# Selected configuration interaction with a rigorous bound on everything left out: two C–H σ bonds of the methanethiolate ion with its C–H5 bond stretched to 2.00 Å

The methanethiolate ion (CH₃S⁻, SMILES C[S-]), with its C–H5 bond stretched from 1.10 to 2.00 Å. Bond lengths in Å: C–H3 1.10. We keep 4 electrons in 5 localized RHF/def2-SVP orbitals, and freeze the other 22. Filled in the mean field: 1 = σ(C–H3), 2 = σ(C–H5). Empty: 3 = σ*(C–H5), 4 = σ*(C–H3), 5 = outer s(H5). Outer orbitals lie beyond the valence shells. The exchange integrals (pq|pq) listed below are rounded up, to keep the repulsion positive.

H = Σ h_pq E_pq + ½ Σ (pq|rs) (E_pq E_rs − δ_qr E_ps), where E_pq = a†_p↑ a_q↑ + a†_p↓ a_q↓. It is defined by these rounded integrals, in millihartree, with h_pq = h_qp and (pq|rs) = (qp|rs) = (rs|pq). Any others are zero.
h11 = −1786, h22 = −1200, h33 = −1092, h44 = −909, h55 = −329, h12 = −35, h13 = −31, h14 = −96, h15 = 51, h23 = −148, h24 = −35, h25 = 143, h34 = −59, h35 = 45, h45 = 27
(11|11) = 701, (11|22) = 295, (11|33) = 398, (11|44) = 633, (11|55) = 239, (22|22) = 455, (22|33) = 409, (22|44) = 293, (22|55) = 421, (33|33) = 472, (33|44) = 399, (33|55) = 350, (44|44) = 624, (44|55) = 234, (55|55) = 450
(12|12) = 12, (13|13) = 26, (14|14) = 153, (15|15) = 8, (23|23) = 128, (24|24) = 10, (25|25) = 74, (34|34) = 23, (35|35) = 63, (45|45) = 5
(11|12) = −10, (11|13) = −6, (11|14) = 6, (11|15) = −42, (11|23) = 108, (11|24) = 25, (11|25) = −26, (11|35) = −27, (11|45) = 15, (22|12) = 16, (22|13) = 19, (22|14) = 48, (22|15) = −5, (22|23) = −51, (22|24) = −2, (22|25) = −91, (22|34) = 13, (22|35) = 71, (22|45) = 3, (33|12) = 11, (33|13) = 11, (33|14) = 91, (33|15) = −11, (33|23) = 45, (33|24) = 1, (33|25) = −80, (33|34) = 1, (33|35) = 22, (33|45) = 5, (44|12) = −9, (44|13) = −5, (44|15) = −34, (44|23) = 109, (44|24) = 21, (44|25) = −28, (44|34) = −4, (44|35) = −28, (44|45) = 15, (55|12) = 10, (55|13) = 14, (55|14) = 22, (55|15) = −3, (55|23) = −104, (55|24) = −5, (55|25) = −101, (55|34) = 12, (55|35) = 99, (55|45) = 3
(12|13) = 16, (12|14) = 13, (12|23) = 2, (12|24) = 5, (12|25) = −2, (12|34) = 12, (12|35) = 3, (12|45) = −4, (13|14) = 6, (13|15) = −3, (13|23) = 1, (13|24) = 10, (13|25) = −2, (13|34) = 20, (13|35) = 4, (13|45) = −6, (14|15) = 3, (14|23) = 38, (14|24) = −8, (14|25) = −14, (14|34) = −3, (14|35) = −14, (14|45) = −12, (15|23) = −6, (15|24) = −4, (15|25) = 1, (15|34) = −4, (15|35) = 2, (15|45) = −1, (23|24) = 8, (23|25) = 36, (23|34) = −6, (23|35) = −68, (24|25) = 3, (24|34) = 12, (24|35) = −3, (24|45) = −2, (25|34) = −2, (25|35) = −56, (25|45) = −3, (34|35) = 6, (34|45) = −5, (35|45) = 2

Proved bounds are rounded outwards, and the gaps between them come from the printed numbers. Means, estimates and other approximate numbers below are rounded one at a time, so a list of them can miss its exact total in the last digit, and one that shows as zero may just be small.

Let E be the lowest energy of 4 electrons with total spin 0. Diagonalizing H among a few configurations gives an upper bound, and second-order perturbation theory estimates what the others add. The aim is to turn that estimate into a lower bound, without using any matrix element between two of the others. Write n1 = E_11, T12 = E_12 + E_21 and so on.

## A cheap bound that depends only on the occupations

Let δn = n − (2, 2, 0, 0, 0), and let X_pq be δn_p for p = q and T_pq for p < q. Let W = ½ Σ (pq|rs) X_pq X_rs, summed over p ≤ q and r ≤ s. Then H − W is a one-electron operator, which is h plus the mean field's Hartree potential, less its Hartree energy and the self-interaction ½ Σ (pr|rq) E_pq:
H − W = −4059 − 244 δn1 − 39.5 δn2 + 166 δn3 + 535.5 δn4 + 691 δn5 − 23 T12 − 8 T13 − 3 T14 − 15.5 T15 − 17 T23 − 0.5 T24 + 40 T25 − 39.5 T34 + 58.5 T35 + 48 T45
Completing the square on each T in W leaves a screened repulsion between the δn alone. Rounded, with its diagonal lowered until an exact Cholesky factorization shows that W − W′ is a sum of squares, it is
W′ = 168.5 δn1² + 152.5 δn2² + 139.5 δn3² + 164.5 δn4² + 130.5 δn5² + 264 δn1 δn2 + 258 δn1 δn3 + 314 δn1 δn4 + 248 δn1 δn5 + 283 δn2 δn3 + 264 δn2 δn4 + 269 δn2 δn5 + 259 δn3 δn4 + 261 δn3 δn5 + 249 δn4 δn5
Squaring a_p ± a_q and its adjoint shows that ±T_pq is at most n_p + n_q, at most 4 − n_p − n_q, and so at most 2. Bound each T in H − W by the first of these if the mean field puts fewer than two electrons in p and q, by the second if it puts more, and otherwise by 2. Then H ≥ M, where
M = −4227 − 221 δn1 − 16.5 δn2 + 68 δn3 + 448 δn4 + 584.5 δn5 + W′

From here on, write the occupations in a row, and measure energies from that of the mean-field determinant 22000, which is −3660. M is −567 there, so it is a poor bound by itself. But it is positive for most occupations, and only six of the 45 ways to occupy the orbitals with this spin have M ≤ 0:
22000: −567, 21100: −473.5, 21010: −49.5, 20200: −362, 12100: −228, 11200: −132.5

## Completing the square on the coupling

Let P project on some chosen occupations, with all their spin couplings, and Q on the rest. Take an energy L below the M of all the rest, and let D = Q (M − L) Q and C = Q H P. Then
H − L = (D + C)† D⁻¹ (D + C) + Q (H − M) Q + [P (H − L) P − C† D⁻¹ C].
The first two terms are nonnegative, so E ≥ L whenever the small matrix in brackets is. That matrix is second-order perturbation theory, with M in its denominators in place of the true energies. In each round below, the matrix in brackets was checked to be positive in exact arithmetic, and the upper bound, which is the lowest eigenvalue of PHP rounded up, was checked too. We stop if the two bounds differ by less than 1 millihartree plus 12% of the upper bound's size. Start with P as the occupations just listed.

## Round 1

P has six states. The upper bound is −27.2, and the highest L that works is −95.5. The lowest eigenvector x of the matrix in brackets has its main weights of about 0.87 on 22000, 0.03 on 21100 and 0.08 on 20200.
For the main occupations outside P, the table shows the length v of the part of Hx that has them, the mean energy H̄ of that part, and how much it lowers the energy of x in perturbation theory and in the bound. The table has up to ten of them, those for which its last column is largest.

| occupations | v | H̄ | M | v²/(H̄ − L) | v²/(M − L) |
| --- | --- | --- | --- | --- | --- |
| 21001 | 53.1 | 803 | 48 | 3.1 | 19.6 |
| 20110 | 57.1 | 1093 | 61 | 2.7 | 20.8 |
| 20101 | 30.5 | 1021 | 155.5 | 0.8 | 3.7 |
| 20002 | 36.1 | 1521 | 691 | 0.8 | 1.7 |
| 12010 | 16.4 | 960 | 121 | 0.3 | 1.2 |
| 11110 | 59.3 | 1268 | 215.5 | 2.6 | 11.3 |
| 11011 | 27.3 | 1686 | 737 | 0.4 | 0.9 |
| 02200 | 16.2 | 1383 | 211 | 0.2 | 0.9 |
| 02020 | 140.6 | 1673 | 847 | 11.2 | 21.0 |
| 00220 | 44.2 | 2304 | 1056 | 0.8 | 1.7 |

Summed over everything outside P, with unrounded values, the energy of x is lowered by about 23.9 in perturbation theory and by 85.2 in the bound.
In the table, the difference is largest for 21001, 20110, 11110 and 02020, so move those into P.

## Round 2

P has eleven states. The upper bound is −44.2, and the highest L that works is −64.9. The lowest eigenvector x of the matrix in brackets has its main weights of about 0.95 on 22000 and 0.04 on 20200.

| occupations | v | H̄ | M | v²/(H̄ − L) | v²/(M − L) |
| --- | --- | --- | --- | --- | --- |
| 20101 | 49.5 | 1021 | 155.5 | 2.3 | 11.1 |
| 20002 | 58.4 | 1521 | 691 | 2.2 | 4.5 |
| 12010 | 4.7 | 960 | 121 | 0.0 | 0.1 |
| 11101 | 11.0 | 1386 | 381 | 0.1 | 0.3 |
| 11020 | 10.8 | 1476 | 653.5 | 0.1 | 0.2 |
| 11011 | 26.0 | 1724 | 737 | 0.4 | 0.8 |
| 10210 | 25.7 | 1584 | 328 | 0.4 | 1.7 |
| 02200 | 21.7 | 1383 | 211 | 0.3 | 1.7 |
| 02110 | 12.8 | 1402 | 484 | 0.1 | 0.3 |
| 00220 | 44.7 | 2304 | 1056 | 0.8 | 1.8 |

Summed over everything outside P, with unrounded values, the energy of x is lowered by about 6.8 in perturbation theory and by 22.9 in the bound.
In the table, the difference is largest for 20101 and 20002, so move those into P.

## Round 3

P has 13 states. The upper bound is −47.4, and the highest L that works is −54.8. The lowest eigenvector x of the matrix in brackets has its main weights of about 0.93 on 22000 and 0.05 on 20200.

| occupations | v | H̄ | M | v²/(H̄ − L) | v²/(M − L) |
| --- | --- | --- | --- | --- | --- |
| 20020 | 9.1 | 1821 | 574 | 0.0 | 0.1 |
| 12010 | 7.3 | 960 | 121 | 0.1 | 0.3 |
| 11101 | 11.4 | 1385 | 381 | 0.1 | 0.3 |
| 11020 | 11.4 | 1476 | 653.5 | 0.1 | 0.2 |
| 11011 | 27.8 | 1729 | 737 | 0.4 | 1.0 |
| 10210 | 24.3 | 1584 | 328 | 0.4 | 1.5 |
| 02200 | 20.2 | 1383 | 211 | 0.3 | 1.5 |
| 02110 | 11.7 | 1402 | 484 | 0.1 | 0.3 |
| 01120 | 8.3 | 2062 | 942.5 | 0.0 | 0.1 |
| 00220 | 47.7 | 2304 | 1056 | 1.0 | 2.0 |

Summed over everything outside P, with unrounded values, the energy of x is lowered by about 2.6 in perturbation theory and by 7.7 in the bound.
In the table, the difference is largest for 11011, 10210, 02200 and 00220, so move those into P.

## Round 4

P has 18 states. The upper bound is −49.3, and the highest L that works is −51.3. The lowest eigenvector x of the matrix in brackets has its main weights of about 0.93 on 22000 and 0.04 on 20200.

Summed over everything outside P, with unrounded values, the energy of x is lowered by about 0.7 in perturbation theory and by 2.1 in the bound.
The two bounds are now close, so stop here.

## Result

So −3711.3 ≤ E ≤ −3709.3 is proved for this Hamiltonian. The window is 2.0 millihartree wide, against the 49.3 by which the upper bound lies below the mean-field determinant. Diagonalizing in floating point gives E ≈ −3710.0, which isn't part of the proof.